Raising a lower bound with dressed operators: 5 electrons in 4 orbitals of the radical F[CH]Cl with its C–H bond stretched to 1.20 Å

The radical CHClF (SMILES F[CH]Cl), with its C–H bond stretched from 1.08 to 1.20 Å. We keep 5 electrons in 4 localized ROHF/cc-pVDZ orbitals of the doublet, and freeze the other 28. Filled in the mean field: 1 = σ(C–H), 2 = p(Cl). Half filled: 3 = sp(C). Empty: 4 = σ*(C–H).

Let a_p and b_p remove an up and a down electron from orbital p, and E_pq = a_p†a_q + b_p†b_q. Then H = Σ h_pq E_pq + ½ Σ (pq|rs) (E_pq E_rs − δ_qr E_ps) is defined by these rounded integrals, with h_pq = h_qp and (pq|rs) = (qp|rs) = (rs|pq). Any others are set to zero. That can drop small repulsion integrals, apart from their mean field, which we add to h. With that and the rounding, this H is only a model of the active space. Energies are in millihartree.
h11 = −2345, h22 = −1800, h33 = −1858, h44 = −1535, h12 = −10, h13 = −30, h14 = −196, h23 = 116, h24 = −17, h34 = 3
(11|11) = 680, (11|22) = 247, (11|33) = 457, (11|44) = 616, (22|22) = 509, (22|33) = 301, (22|44) = 246, (33|33) = 570, (33|44) = 440, (44|44) = 613
(12|12) = 2, (13|13) = 45, (14|14) = 150, (23|23) = 31, (24|24) = 3, (34|34) = 30
(11|13) = −16, (11|14) = 29, (11|23) = −53, (11|24) = 10, (11|34) = 24, (22|12) = 3, (22|14) = 36, (22|23) = 46, (22|24) = −10, (22|34) = −17, (33|12) = −5, (33|13) = 46, (33|14) = 103, (33|23) = −65, (33|24) = 8, (33|34) = −6, (44|13) = −22, (44|14) = 3, (44|23) = −49, (44|24) = 12, (44|34) = 17
(12|13) = −8, (12|14) = 2, (12|34) = −5, (13|14) = 21, (13|23) = −6, (13|24) = −4, (13|34) = 17, (14|23) = −18, (14|24) = 2, (14|34) = −27, (23|24) = −6, (24|34) = −5

E₀ is the lowest energy of this finite-basis H for 5 electrons with total spin 1/2. ⟨H⟩ is linear in the moments γ_pq = ⟨E_pq⟩ and Γ(pq|rs) = ⟨E_pq E_rs⟩ − δ_qr γ_ps, the spin-free one- and two-electron reduced density matrices (RDMs). As H is real, we can take the state to be real, with γ_pq = γ_qp and Γ(pq|rs) = Γ(rs|pq) = Γ(qp|sr). Minimizing ⟨H⟩ over all values of the moments that meet a chosen set of necessary conditions is a semidefinite program, and gives a lower bound (the variational 2-RDM method, or bootstrap).

Our operators are the excitations E_pq, the triplet excitations M_pq = √6 b_p†a_q, the singlet pairs S_pq = b_q a_p + b_p a_q, the triplet pairs T_pq = √6 a_q a_p, the hole pairs S† and T†, and c_p = √2 a_p and c†. The square roots only clear fractions. Averaging a state over all directions of its spin leaves γ and Γ unchanged, so we always do so, for trial states too. Then γ and Γ determine the averages of our operators' products, through ⟨a_p†a_q⟩ = γ_pq/2, ⟨a_p†b_r†b_s a_q⟩ = [2Γ(pq|rs) + Γ(ps|rq)]/6 and ⟨a_p†a_r†a_s a_q⟩ = [Γ(pq|rs) − Γ(ps|rq)]/6, and the same with a and b exchanged.

The N-representability conditions that we impose are:
- Sum rules, two for the number of electrons and one for the total spin: Σ γ_pp = 5, Σ_r Γ(pq|rr) = 4γ_pq and Σ Γ(pq|qp) = −4.
- The square O†O has ⟨O†O⟩ ≥ 0 for every real combination O of the operators in a chosen basis, so that their moment matrix ⟨A†B⟩ is positive semidefinite. It has a block for each type of operator, and the constant 1 counts as type E. Complete blocks give the P (S, T), Q (S†, T†) and G (E, M) conditions.

For a cubic operator O, the three-body terms cancel in the anticommutator {O†, O} = O†O + OO†, which we take as its square. So ⟨{O†, O}⟩ ≥ 0 is one more condition on the same moments (Erdahl). Cubic operators in the basis get blocks of their own, with entries ⟨{A†, B}⟩. The blocks Ec and Ma hold the products E_pq c_r (spin 1/2) and M_pq a_r (spin 3/2), and if complete they give the T2 condition. Sc and Ta hold S_pq c_r (spin 1/2) and T_pq a_r (spin 3/2), and give T1. Not all are independent, as S_pq c_r + S_qr c_p + S_rp c_q = 0.

This H is small enough to diagonalize, so we do that first. To make a trial state, we take the main kets of the exact lowest state, and optimize and round their amplitudes. This trial state, which we don't normalize, gives an upper bound. In its kets, pq creates the singlet pair a_p†b_q† + a_q†b_p†, pp creates a_p†b_p†, and a lone p creates a_p†.
ψ = 500|11 22 3⟩ − 49|22 44 3⟩ + 15|22 34 1⟩ − 13|22 44 1⟩ + 9|22 33 4⟩ − 7|14 33 2⟩ − 6|11 22 4⟩ + 6|14 22 3⟩ + 3|22 33 1⟩ − 2|11 33 4⟩ − 2|11 44 2⟩ − 2|24 33 1⟩
Its energy is U ≈ −6552.096, and its correlation energy, counted from its first ket, is 17.1. The orbitals hold 1.98, 2.00, 1.00 and 0.02 electrons. By the gap we mean U minus the lower bound, and by a gain or loss a rise or fall of the lower bound. We also use E₀ to judge our progress and decide when to stop.

We start with every linear and quadratic operator in the basis. The bound is then −6552.973.

The solver's cost grows with the size of the moment matrix, so here we add dressed operators: fixed combinations of up to 6 terms, each of which takes only one row. To find candidates, we take the matrix that each cubic block would have if it were complete, as 1 − θ times its value at the minimizer plus θ times its value in ψ. We search it for small submatrices with a negative eigenvalue, and round the lowest eigenvectors of the most promising. There are three ways to use each: imposing only its own square, adding it to the basis as one operator, so that it can mix with the others in its block, and adding each of its terms separately. Each way includes the one before. At each step we try each candidate as one operator, and keep the one that gains most. Afterwards we compare the three ways for the winner and a random sample of the others. Choices are made before rounding, and ties or very near ties are broken arbitrarily. Gains, losses and computed bounds follow from the rounded gaps, so a very small gain or loss shows as zero. Moments, matrix entries, weights and other diagnostics are each rounded from unrounded values, so they can disagree in the last digits, or show as zero when small. Numbers are computed in floating point unless they are called proved. Proved bounds are rounded outwards, and the windows between them come from the printed numbers, as do percentages. By the minimizer we mean the optimal moments, taken near their analytic centre if they aren't unique.

The dual solution is a certificate: it writes ⟨H⟩ as the bound plus nonnegative terms, such as weighted squares. A term's slack is its value in ψ, so the slacks add up to the gap and show where the bound, or ψ, falls short. In a tight certificate, an operator's square can therefore have a large weight only if the operator nearly annihilates ψ. A certificate's split into squares isn't unique, so squares that we quote in different places can come from different splits. If a square averages to −v at the minimizer, forcing it up to zero should raise the bound by about kv²/2, where k is its stiffness. A new operator often gains more than that, since it allows other squares too. One extra solve gives the stiffness of every square: 1/k = gᵀ(∇²Φ)⁻¹g, where g is the gradient of that average with respect to the independent moments, and Φ = −μ Σ log det is the interior-point solver's barrier, summed over the blocks and scalar inequalities, at the central path's point with μ = gap/200.

Step 1. The gap is 0.877. We try 16 candidates, and show 5.
Terms with most slack, taking at most one from each block: the square of M14 + 0.26 M44 + 0.19 M21 − 0.11 M11 + … with weight 161 has 0.23; the square of T14† + 0.87 T24† + 0.11 T12† − 0.09 T13† + … with weight 47 has 0.14.
The minimizer has Γ(44|44) = 0.0230 (0.0203 in ψ) and Γ(13|34) = −0.068 (−0.046 in ψ; coefficient 34 in ⟨H⟩, counting every term with this moment). For A = M41a4, B = M33a4 and C = M13a4,
⟨{A†, A}⟩ = 3γ44 − Γ(11|44) − 2Γ(14|41) − 3Γ(44|44) = 0.0013
⟨{A†, B}⟩ = −2Γ(13|34) − Γ(14|33) = 0.141, ⟨{B†, B}⟩ = 3γ33 − 3Γ(33|33) − Γ(33|44) − 2Γ(34|43) = 2.99
⟨{A†, C}⟩ = −3Γ(13|14) = 0.07, ⟨{B†, C}⟩ = 3γ13 − 3Γ(13|33) − 2Γ(13|44) − Γ(14|43) = 0.00, ⟨{C†, C}⟩ = 3γ11 − 2Γ(11|33) − 2Γ(11|44) − Γ(13|31) − Γ(14|41) + Γ(33|44) − Γ(34|43) = 3.00
So O = A − 0.05B − 0.02C has ⟨{O†, O}⟩ = −0.0069, against 0.0035 in ψ.
θ | O | ⟨{O†, O}⟩ | in ψ | k | kv²/2 | gain from its square | as one operator | as separate terms
0.7 | E31c4 − 0.6 E34c1 − 0.1 E31c1 + 0.07 E34c4 + 0.03 E41c1 + 0.02 E14c4 | −0.026 | 0.0029 | 1700 | 0.57 | 0.398 | 0.398 | 0.653
0 | M41a4 − 0.05 M33a4 − 0.02 M13a4 | −0.0069 | 0.0035 | 16000 | 0.38 | 0.204 | 0.204 | 0.210
0.7 | S13c4 − 0.7 S34c1 + 0.4 S44c1 + 0.05 S11c3 − 0.04 S44c3 | −0.033 | 0.0004 | 1400 | 0.76 | 0.505 | 0.505 | 0.681
0.7 | S13c4 + 0.02 S11c3 − 0.02 S44c3 | −0.012 | 0.0003 | 2400 | 0.17 | 0.137 | 0.137 | 0.143
0 | T12a4 − 0.5 T13a4 + 0.1 T23a4 + 0.01 T12a3 | −0.00038 | 0.0035 | 22000 | 0.002 | 0.001 | 0.001 | 0.002
We keep S13c4 − 0.7 S34c1 + 0.4 S44c1 + 0.05 S11c3 − 0.04 S44c3. To see why S13c4 and S11c3 go together, note that S13c4|22 34 1⟩ = −0.5 S11c3|11 22 3⟩ and S13c4|14 22 3⟩ = −0.5 S11c3|11 22 3⟩. In ψ, |22 34 1⟩, |14 22 3⟩ and |11 22 3⟩ have amplitudes 15, 6 and 500, so they cancel in S13c4 + 0.021 S11c3. Its square averages to 0.0018 in ψ, against 0.0038 for S13c4 alone.

Step 2. The gap is 0.372. We try 14 candidates, and show 6.
Slack in each block or other part of the certificate, leaving out any that rounds to zero: E 0.146, M 0.111, S 0.031, S† 0.042, T† 0.029, Sc 0.013.
For A = M11a3 and B = M13a4,
⟨{A†, A}⟩ = 3γ11 − 3Γ(11|11) − Γ(11|33) − 2Γ(13|31) = −0.0037
⟨{A†, B}⟩ = 3Γ(11|14) + Γ(13|34) − Γ(14|33) = −0.06, ⟨{B†, B}⟩ = 3γ11 − 2Γ(11|33) − 2Γ(11|44) − Γ(13|31) − Γ(14|41) + Γ(33|44) − Γ(34|43) = 2.99
So O = A + 0.02B has ⟨{O†, O}⟩ = −0.0049, against 0.0038 in ψ.
θ | O | ⟨{O†, O}⟩ | in ψ | k | kv²/2 | gain from its square | as one operator | as separate terms
0 | E34c1 + 0.2 E44c1 − 0.06 E14c4 + 0.05 E31c1 | −0.010 | 0.0028 | 2500 | 0.13 | 0.084 | 0.084 | 0.107
0.7 | E34c1 + 0.04 E31c1 − 0.04 E34c4 − 0.02 E14c4 | −0.010 | 0.0020 | 2300 | 0.12 | 0.076 | 0.076 | 0.076
0 | M11a3 + 0.02 M13a4 | −0.0049 | 0.0038 | 2200 | 0.026 | 0.026 | 0.026 | 0.026
0.7 | M11a3 − 0.7 M11a4 − 0.04 M41a3 + 0.02 M13a4 + 0.02 M31a3 | −0.011 | 0.0013 | 1400 | 0.085 | 0.069 | 0.069 | 0.077
0.7 | S34c1 − 0.02 S11c3 + 0.02 S44c3 | −0.010 | 0.0004 | 2500 | 0.13 | 0.086 | 0.086 | 0.091
0 | S34c1 + 0.4 S44c1 | −0.0079 | 0.0029 | 4000 | 0.12 | 0.085 | 0.120 | 0.157
We keep S34c1 + 0.4 S44c1. Since S44c1 takes an electron from the nearly empty σ*(C–H), and its adjoint puts an electron into the nearly full σ(C–H), both nearly annihilate ψ, and its square averages to only 0.0029 there.

Step 3. The gap is 0.252. We try 15 candidates, and show 6.
Slack by part: E 0.110, M 0.082, S 0.020, S† 0.028, T† 0.004, Sc 0.008.
Terms with most slack: the square of E11 + 0.99 E44 − 0.66 E33 − 1.33 + … with weight 124 has 0.08; the square of M14 − 0.15 M44 − 0.1 M21 − 0.1 M41 + … with weight 91 has 0.05.
The minimizer has Γ(11|13) = −0.0085 (−0.0054 in ψ; coefficient −32 in ⟨H⟩). For A = S11c4, B = S13c4 and C = S44c3,
⟨{A†, A}⟩ = 8 − 8γ11 − 4γ44 + 4Γ(11|11) + 4Γ(11|44) = 0.000
⟨{A†, B}⟩ = −4γ13 + 4Γ(11|13) + 2Γ(13|44) = −0.0008, ⟨{B†, B}⟩ = 4 − 2γ11 − 2γ33 − 2γ44 + 2Γ(11|33) + Γ(11|44) + 2Γ(13|31) + Γ(33|44) = 0.001
⟨{A†, C}⟩ = −4Γ(13|14) = 0.08, ⟨{B†, C}⟩ = 2γ14 − 2Γ(13|34) − 2Γ(14|33) − 2Γ(14|44) = 0.10, ⟨{C†, C}⟩ = 8 − 4γ33 − 8γ44 + 4Γ(33|44) + 4Γ(44|44) = 3.99
So O = A + B − 0.04C has ⟨{O†, O}⟩ = −0.0086, against 0.0039 in ψ.
θ | O | ⟨{O†, O}⟩ | in ψ | k | kv²/2 | gain from its square | as one operator | as separate terms
0.7 | E31c4 + 0.2 E44c4 + 0.05 E41c1 − 0.04 E31c1 + 0.04 E34c4 + 0.01 E31c3 | −0.0043 | 0.00088 | 5200 | 0.048 | 0.038 | 0.038 | 0.042
0 | M31a4 − 0.9 M41a4 | −0.0060 | 0.0041 | 1900 | 0.034 | 0.028 | 0.028 | 0.032
0.7 | M41a4 − 0.8 M31a4 − 0.3 M11a4 − 0.03 M33a4 − 0.02 M13a4 | −0.0078 | 0.00060 | 2300 | 0.070 | 0.067 | 0.067 | 0.070
0.7 | M41a4 − 0.8 M31a4 − 0.03 M33a4 − 0.02 M13a4 | −0.0081 | 0.0017 | 2100 | 0.069 | 0.055 | 0.055 | 0.056
0 | S11c4 + S13c4 − 0.04 S44c3 | −0.0086 | 0.0039 | 790 | 0.029 | 0.022 | 0.040 | 0.061
0 | S44c1 + 0.9 S34c1 | −0.0038 | 0.0014 | 3500 | 0.025 | 0.025 | 0.037 | 0.037
We keep M41a4 − 0.8 M31a4 − 0.3 M11a4 − 0.03 M33a4 − 0.02 M13a4. Since M31a4 takes an electron from the nearly empty σ*(C–H), and its adjoint puts an electron into the nearly full σ(C–H), both nearly annihilate ψ, and its square averages to only 0.0036 there.

Step 4. The gap is 0.185. We try 13 candidates, and show 5.
Terms with most slack: the square of E11 + 0.99 E44 − 0.64 E33 − 1.36 + … with weight 124 has 0.067; the square of M14 − 0.1 M41 + 0.06 M13 − 0.05 M34 + … with weight 80 has 0.025.
θ | O | ⟨{O†, O}⟩ | in ψ | k | kv²/2 | gain from its square | as one operator | as separate terms
0 | M11a3 − M11a4 − 0.4 M43a4 − 0.05 M41a3 + 0.03 M13a4 + 0.02 M31a3 | −0.0025 | 0.00091 | 2900 | 0.009 | 0.009 | 0.010 | 0.031
0 | S11c4 − 0.8 S33c1 + 0.6 S13c4 − 0.6 S34c1 − 0.07 S44c3 + 0.04 S11c3 | −0.0086 | 0.00082 | 610 | 0.023 | 0.023 | 0.029 | 0.054
0.7 | S11c4 − 0.6 S33c1 − 0.6 S34c1 + 0.5 S13c4 − 0.06 S44c3 + 0.03 S11c3 | −0.0070 | 0.00045 | 810 | 0.020 | 0.020 | 0.022 | 0.054
0.7 | S44c1 − 0.3 S33c4 + 0.03 S11c3 | −0.0023 | 0.00020 | 11000 | 0.029 | 0.024 | 0.041 | 0.045
0 | S11c4 − 0.9 S33c1 − 0.7 S34c1 − 0.06 S44c3 + 0.03 S11c3 | −0.0067 | 0.00087 | 1000 | 0.022 | 0.023 | 0.023 | 0.054
We keep S44c1 − 0.3 S33c4 + 0.03 S11c3. Note that S44c1|22 44 1⟩ = S11c3|11 22 3⟩. These kets have amplitudes −13 and 500 in ψ, so they cancel in S44c1 + 0.026 S11c3. Its square averages to 0.00017 in ψ, against 0.0029 for S44c1 alone.

Step 5. The gap is 0.144. We try 10 candidates, and show 5.
The minimizer has γ44 = 0.0230 (0.0225 in ψ). For A = S33c4, B = S44c1 and C = S12c3,
⟨{A†, A}⟩ = 8 − 8γ33 − 4γ44 + 4Γ(33|33) + 4Γ(33|44) = 0.0032
⟨{A†, B}⟩ = −4Γ(13|43) = −0.00229, ⟨{B†, B}⟩ = 8 − 4γ11 − 8γ44 + 4Γ(11|44) + 4Γ(44|44) = 0.0027
⟨{A†, C}⟩ = −2Γ(13|24) − 2Γ(14|23) = −0.047, ⟨{B†, C}⟩ = −2Γ(24|34) = −0.018, ⟨{C†, C}⟩ = 4 − 2γ11 − 2γ22 − 2γ33 + 2Γ(11|22) + Γ(11|33) + 2Γ(12|21) + Γ(22|33) = 1.98
So O = A + 0.9B + 0.03C has ⟨{O†, O}⟩ = −0.00075, against 0.0016 in ψ.
θ | O | ⟨{O†, O}⟩ | in ψ | k | kv²/2 | gain from its square | as one operator | as separate terms
0 | S44c1 + 0.6 S33c4 − 0.03 S23c1 + 0.01 S11c3 | −0.0019 | 0.00030 | 11000 | 0.020 | 0.025 | 0.038 | 0.043
0.7 | S44c1 + 0.57 S33c4 + 0.02 S11c3 − 0.02 S23c1 + 0.006 S12c3 | −0.0017 | 0.00013 | 14000 | 0.020 | 0.030 | 0.037 | 0.048
0 | S33c4 + S44c1 − 0.04 S23c1 | −0.0025 | 0.00068 | 5800 | 0.018 | 0.024 | 0.038 | 0.043
0 | S11c4 + 0.9 S33c1 + 0.3 S23c4 | −0.0018 | 0.00074 | 8800 | 0.014 | 0.020 | 0.025 | 0.029
0 | S33c4 + 0.9 S44c1 + 0.03 S12c3 | −0.00075 | 0.0016 | 9200 | 0.003 | 0.005 | 0.015 | 0.017
We keep S33c4 + S44c1 − 0.04 S23c1. Note that S33c4|14 33 2⟩ = −2 S23c1|11 22 3⟩. These kets have amplitudes −7 and 500 in ψ, so they cancel in S33c4 − 0.028 S23c1. Its square averages to 0.0020 in ψ, against 0.0031 for S33c4 alone.

Step 6. The gap is 0.106. We try 10 candidates, and show 6.
Terms with most slack: the square of E14 − 0.18 E44 − 0.18 E11 + 0.19 + … with weight 367 has 0.020; the square of S22† + 0.42 S12† + 0.41 S24† + 0.33 S11† + … with weight 103 has 0.018.
The minimizer has γ13 = −0.0071 (−0.0037 in ψ; coefficient −60 in ⟨H⟩) and γ44 = 0.0235 (0.0225 in ψ). For A = S11c4 and B = S34c1,
⟨{A†, A}⟩ = 8 − 8γ11 − 4γ44 + 4Γ(11|11) + 4Γ(11|44) = 0.00183
⟨{A†, B}⟩ = 2γ13 − 2Γ(11|13) − 2Γ(13|44) − 2Γ(14|43) = −0.00357, ⟨{B†, B}⟩ = 4 − 2γ11 − 2γ33 − 2γ44 + Γ(11|33) + Γ(11|44) + 2Γ(33|44) + 2Γ(34|43) = 0.0051
So O = A + 0.6B has ⟨{O†, O}⟩ = −0.00062, against 0.00039 in ψ.
θ | O | ⟨{O†, O}⟩ | in ψ | k | kv²/2 | gain from its square | as one operator | as separate terms
0 | E34c1 + 0.05 E31c1 − 0.05 E34c4 − 0.02 E14c4 + 0.01 E33c1 − 0.01 E41c1 | −0.0012 | 0.0015 | 3300 | 0.002 | 0.002 | 0.002 | 0.002
0 | E34c1 + 0.05 E31c1 − 0.05 E34c4 − 0.02 E14c4 − 0.01 E41c1 | −0.00085 | 0.0017 | 3500 | 0.001 | 0.001 | 0.001 | 0.001
0 | M11a3 − 0.7 M11a4 − 0.04 M41a3 + 0.02 M13a4 + 0.02 M31a3 | −0.0016 | 0.0013 | 2400 | 0.003 | 0.002 | 0.003 | 0.007
0.7 | M11a3 − 0.9 M11a4 − 0.3 M43a4 − 0.044 M41a3 + 0.025 M13a4 + 0.022 M31a3 | −0.0018 | 0.00070 | 3200 | 0.005 | 0.004 | 0.004 | 0.010
0.7 | S34c1 + 0.023 S44c3 − 0.02 S11c3 + 0.005 S11c2 | −0.0018 | 0.00020 | 4900 | 0.008 | 0.005 | 0.008 | 0.021
0 | S11c4 + 0.6 S34c1 | −0.00062 | 0.00039 | 10000 | 0.002 | 0.002 | 0.007 | 0.007
We keep S34c1 + 0.023 S44c3 − 0.02 S11c3 + 0.005 S11c2. Note that S34c1|22 34 1⟩ = S11c3|11 22 3⟩ and S34c1|14 22 3⟩ = −0.5 S11c3|11 22 3⟩. In ψ, |22 34 1⟩, |14 22 3⟩ and |11 22 3⟩ have amplitudes 15, 6 and 500, so they cancel in S34c1 − 0.024 S11c3. Its square averages to 0.0022 in ψ, against 0.0049 for S34c1 alone.

Step 7. The gap is 0.098. We try 10 candidates, and show 4.
Slack by part: E 0.028, M 0.003, S 0.006, S† 0.027, T† 0.006, Ma 0.015, Sc 0.013.
θ | O | ⟨{O†, O}⟩ | in ψ | k | kv²/2 | gain from its square | as one operator | as separate terms
0 | M21a2 + 0.2 M22a3 + 0.14 M11a2 + 0.09 M32a4 + 0.06 M12a3 + 0.01 M23a4 | −0.000056 | 0.000080 | 210000 | <0.001 | 0.000 | 0.000 | 0.005
0 | S13c4 − 0.7 S33c2 + 0.2 S34c2 + 0.02 S11c3 − 0.02 S44c3 | −0.00052 | 0.0011 | 5600 | 0.001 | 0.000 | 0.003 | 0.015
0.7 | S44c1 + 0.2 S33c1 + 0.05 S23c4 + 0.024 S11c3 − 0.007 S23c1 | −0.00032 | 0.000027 | 89000 | 0.005 | 0.003 | 0.006 | 0.015
0 | S11c4 − 0.6 S13c4 − 0.4 S14c2 + 0.3 S33c2 + 0.1 S23c4 | −0.00038 | 0.00034 | 15000 | 0.001 | 0.000 | 0.003 | 0.014
We keep S44c1 + 0.2 S33c1 + 0.05 S23c4 + 0.024 S11c3 − 0.007 S23c1.

Step 8. The gap is 0.092. We try 8 candidates, and show 6.
For A = S11c4, B = S33c4, C = S14c2 and D = S23c1,
⟨{A†, A}⟩ = 8 − 8γ11 − 4γ44 + 4Γ(11|11) + 4Γ(11|44) = 0.00191
⟨{A†, B}⟩ = 4Γ(13|13) = −0.00218, ⟨{B†, B}⟩ = 8 − 8γ33 − 4γ44 + 4Γ(33|33) + 4Γ(33|44) = 0.00292
⟨{A†, C}⟩ = 2γ12 − 2Γ(11|12) + 2Γ(14|42) = 0.0013, ⟨{B†, C}⟩ = −2Γ(13|23) = −0.0004, ⟨{C†, C}⟩ = 4 − 2γ11 − 2γ22 − 2γ44 + Γ(11|22) + 2Γ(11|44) + 2Γ(14|41) + Γ(22|44) = 0.003
⟨{A†, D}⟩ = −2Γ(12|43) − 2Γ(13|42) = 0.000, ⟨{B†, D}⟩ = 2Γ(14|23) = 0.047, ⟨{C†, D}⟩ = γ34 − Γ(11|34) − Γ(13|41) − Γ(22|34) − Γ(23|42) = 0.013, ⟨{D†, D}⟩ = 4 − 2γ11 − 2γ22 − 2γ33 + Γ(11|22) + Γ(11|33) + 2Γ(22|33) + 2Γ(23|32) = 1.98
So O = A + 0.9B − 0.2C − 0.02D has ⟨{O†, O}⟩ = −0.00070, against 0.00047 in ψ.
θ | O | ⟨{O†, O}⟩ | in ψ | k | kv²/2 | gain from its square | as one operator | as separate terms
0 | M21a2 + 0.24 M22a3 + 0.15 M11a2 + 0.09 M32a4 + 0.07 M12a3 + 0.01 M23a4 | −0.000053 | 0.000080 | 220000 | <0.001 | 0.001 | 0.001 | 0.005
0 | S33c4 + 0.7 S11c4 − 0.02 S23c1 − 0.01 S11c3 + 0.01 S12c3 | −0.00092 | 0.00018 | 21000 | 0.009 | 0.007 | 0.010 | 0.018
0 | S11c4 + 0.8 S33c4 − 0.02 S23c1 − 0.01 S44c3 | −0.00070 | 0.00035 | 14000 | 0.003 | 0.003 | 0.006 | 0.017
0 | S11c4 + 0.9 S33c4 − 0.2 S14c2 − 0.02 S23c1 | −0.00070 | 0.00047 | 11000 | 0.003 | 0.003 | 0.007 | 0.015
0 | S33c4 + 0.9 S11c4 − 0.2 S44c2 − 0.03 S23c1 − 0.02 S11c2 | −0.00082 | 0.00049 | 10000 | 0.003 | 0.003 | 0.008 | 0.024
0 | S11c4 + 0.9 S33c4 + 0.3 S12c4 + 0.02 S12c3 | −0.00069 | 0.00082 | 9200 | 0.002 | 0.002 | 0.012 | 0.017
We keep S11c4 + 0.9 S33c4 + 0.3 S12c4 + 0.02 S12c3.

Step 9. The gap is 0.080. We try 10 candidates, and show 5.
θ | O | ⟨{O†, O}⟩ | in ψ | k | kv²/2 | gain from its square | as one operator | as separate terms
0 | M41a4 − 0.8 M31a4 − 0.4 M11a4 + 0.4 M43a4 − 0.02 M13a4 − 0.02 M33a4 | −0.00060 | 0.00032 | 42000 | 0.008 | 0.006 | 0.006 | 0.008
0 | M31a4 − M41a4 + 0.5 M11a4 + 0.02 M33a4 + 0.015 M13a4 | −0.00037 | 0.00044 | 74000 | 0.005 | 0.004 | 0.004 | 0.004
0 | S11c4 + 0.7 S13c4 + 0.4 S12c4 − 0.4 S14c3 − 0.03 S44c3 + 0.02 S11c3 | −0.00069 | 0.00033 | 7000 | 0.002 | 0.001 | 0.004 | 0.011
0.7 | S11c4 + 0.9 S13c4 + 0.3 S12c4 − 0.3 S44c1 − 0.03 S44c3 + 0.02 S11c3 | −0.00068 | 0.000082 | 12000 | 0.003 | 0.002 | 0.003 | 0.011
0 | S11c4 − 0.7 S14c3 + 0.6 S12c4 + 0.3 S33c1 − 0.3 S44c1 | −0.00067 | 0.00024 | 7200 | 0.002 | 0.001 | 0.003 | 0.012
We keep M41a4 − 0.8 M31a4 − 0.4 M11a4 + 0.4 M43a4 − 0.02 M13a4 − 0.02 M33a4.

Step 10. The gap is 0.074. We try 4 candidates.
Slack by part: E 0.023, M 0.005, S† 0.023, T† 0.005, Ma 0.006, Sc 0.012.
Terms with most slack: the square of E14 + 0.16 E21 + 0.15 E33 − 0.17 + … with weight 405 has 0.018; the square of S22† + 0.3 S23† + 0.28 S24† + 0.22 S12† + … with weight 139 has 0.018; the square of S34c1 − 0.97 S13c4 + 0.18 S33c4 + 0.12 S33c1 + … with weight 42 has 0.010.
θ | O | ⟨{O†, O}⟩ | in ψ | k | kv²/2 | gain from its square | as one operator | as separate terms
0 | S13c4 − 0.6 S34c1 + 0.5 S11c4 + 0.04 S11c3 − 0.04 S44c3 + 0.004 S22c1 | −0.00036 | 0.00023 | 33000 | 0.002 | 0.002 | 0.011 | 0.025
0 | S13c4 + 0.6 S11c4 − 0.55 S34c1 + 0.04 S11c3 − 0.04 S44c3 | −0.00026 | 0.00027 | 24000 | 0.001 | 0.001 | 0.003 | 0.011
0 | S44c2 + 0.1 S44c1 + 0.099 S11c2 + 0.05 S12c3 + 0.05 S23c1 | −0.000066 | 0.00011 | 96000 | <0.001 | 0.001 | 0.009 | 0.019
0 | S13c4 − 0.7 S44c1 + 0.6 S33c1 − 0.4 S24c1 − 0.16 S34c2 | −0.00019 | 0.00026 | 12000 | <0.001 | 0.001 | 0.003 | 0.012
We keep S13c4 − 0.6 S34c1 + 0.5 S11c4 + 0.04 S11c3 − 0.04 S44c3 + 0.004 S22c1.

With 10 dressed operators, the bound is −6552.159 and the gap is 0.063. We stop here, because the gap meets our target of 0.071. We did try 3 more candidates, which would have gained up to 0.004, but we leave them out. The operators' squares alone would leave a gap of 0.123, and their separate terms (20 operators) would leave 0.047.
For comparison, a greedy search with up to 10 plain operators picks these, with the gap after each: S11c3, S13c4, S34c1 and S44c3 → 0.240; S44c1 → 0.196; S33c4 → 0.155; S23c1 → 0.105; S22c1 → 0.091; S33c1 → 0.078; S11c2 → 0.070.

Completing every cubic block would leave a gap of 0.013.

The sum-of-squares certificate for the conditions that we chose, rounded to rational numbers and verified in exact arithmetic, proves E₀ ≥ −6552.160. These are some of its main squares:
weight | operator | slack
422 | E14 + 0.17 E21 + 0.13 E33 − 0.29 + … | 0.016
133 | S11† + 0.1 S44† + 0.08 S14† − 0.05 S33† + … | 0.002
60 | S33† + 0.59 S13† + 0.36 S14† + … | 0.0002
23 | M14 + 0.56 M21 + 0.23 M22 − 0.15 M24 + … | 0.005
10 | E24 + 0.98 E11 + 0.98 E44 − 1.67 + … | 0.003
87 | S44c1 + 0.32 S11c4 + 0.21 S13c4 + 0.17 S33c4 + … | 0.002
The sum E11 + E44 counts the electrons in σ(C–H) and σ*(C–H) together, and that number fluctuates much less than its parts: its variance is 0.0012 in ψ, against 0.041 for E11 alone.

With the trial state, we have proved −6552.160 ≤ E₀ ≤ −6552.096, a window of 0.064, or 0.37% of ψ's correlation energy. Our earlier diagonalization gave E₀ ≈ −6552.109, so the lower bound is off by 0.051 and the upper by 0.013.